Six quantum particles joined as a network of 11 bonds: bounds from springs

Six distinguishable particles of mass 1 move in the two-dimensional continuum at zero total momentum. They are bonded along 12, 13, 14, 15, 23, 24, 25, 34, 35, 46, 56, and H = Σpᵢ²/2mᵢ + Σ_bonds v(r), with ħ = 1. Bound the ground-state energy E for v = ln r and v = r.

Bounds are rounded outwards (lower ones down, upper ones up), and the constants in their formulas in the safe direction. Percentages come from the printed numbers.

If the kinetic energy is at least Σap², with each p conjugate to its bond, then E is at least the sum of the lowest levels e(a) of ap² + v. The naive split divides each particle's 1/2m equally among its bonds. Any springs kr²/2 on the bonds give a split that wastes nothing: if their ground state has ⟨r²⟩ = D on a bond, then a = kD²/2 and p = Σₗ⟨rₗ·r⟩pₗ/⟨r²⟩ (optimized Hall–Post). In the tables D, a and e are rounded down in turn, and sums count each bond of a row. For k = 1 the normal modes' z = ω² solve (z − 2)(z − 4)(z − 5)²(z − 6) = 0, and are 2, 4, 5, 5, 6, so Σω = ΣD ≈ 10.34.
bonds | naive a | D | a
12, 13, 23 | 1/8 + 1/8 = 1/4 | 0.89442 | 0.39999
14, 15, 24, 25, 34, 35 | 1/8 + 1/8 = 1/4 | 0.91325 | 0.41701
46, 56 | 1/8 + 1/4 = 3/8 | 1.08651 | 0.59025

For v = ln r, scaling gives e(a) ≥ 0.526508 + (ln a)/2. The best springs obey k ∝ 1/D, solved by iteration (0.05 s) and rounded.
bond | naive e | e at k = 1 | tuned k | D | a | e
12 (×3) | −0.1667 | 0.06835 | 1 | 0.90166 | 0.40649 | 0.07641
14 (×6) | −0.1667 | 0.08918 | 0.96 | 0.93750 | 0.42187 | 0.09497
46 (×2) | 0.0360 | 0.26290 | 0.73 | 1.23798 | 0.55939 | 0.23605
Summing over bonds gives E ≥ −1.4283 (naive), 1.26593 (k = 1) and 1.27115 (tuned k). Parabolas α + 1.23 kr²/2 that touch v lie above it, so envelope theory gives Σα + Σω ≤ −6.2014 + 9.9126 × √1.23, and E ≤ 4.7923. A Gaussian with variances sD has ⟨H⟩ ≤ 2.4782/s + 5.5 ln s + 0.50226, so E ≤ 1.6176 at s = 0.451. Write it as exp(−ρ²/4s). Any function of this hyperradius ρ sees at most −0.99128∇² + 11 ln ρ − 11.593 in 10 dimensions, the operator that reproduces those terms, so E ≤ 1.5295. A sum of 50 Gaussians reaches 1.4378 (12 s).
Thus 1.27115 ≤ E ≤ 1.4378. Relative to ⟨T⟩ = 5.5, the three splits fall short by 52%, 3.1% and 3.0%, and the envelope misses by 61%. Tuning the springs closes 3% of the gap left at k = 1.

For v = r, scaling gives e(a) ≥ 1.73721 a^(1/3). The best springs obey k ∝ 1/√D, solved by iteration (0.05 s) and rounded.
bond | naive e | e at k = 1 | tuned k | D | a | e
12 (×3) | 1.094 | 1.279976 | 1 | 0.89622 | 0.40160 | 1.281691
14 (×6) | 1.094 | 1.297879 | 0.99 | 0.92064 | 0.41955 | 1.300509
46 (×2) | 1.252 | 1.457239 | 0.89 | 1.13971 | 0.57802 | 1.447104
Summing over bonds gives E ≥ 12.350 (naive), 14.541680 (k = 1) and 14.542335 (tuned k). Parabolas α + 1.07 kr²/2 that touch v lie above it, so envelope theory gives Σα + Σω ≤ 5.285 + 10.186 × √1.07, and E ≤ 15.822. A Gaussian with variances sD has ⟨H⟩ ≤ 2.5465/s + 13.451 √s, so E ≤ 14.597 at s = 0.523. Functions of its hyperradius see at most −1.0186∇² + 4.3611 ρ in 10 dimensions, so E ≤ 14.581. A sum of 50 Gaussians reaches 14.568 (14 s).
Thus 14.542335 ≤ E ≤ 14.568. Relative to the best upper bound, the three splits fall short by 15%, 0.18% and 0.18%, and the envelope misses by 8.6%. Tuning the springs closes 2% of the gap left at k = 1.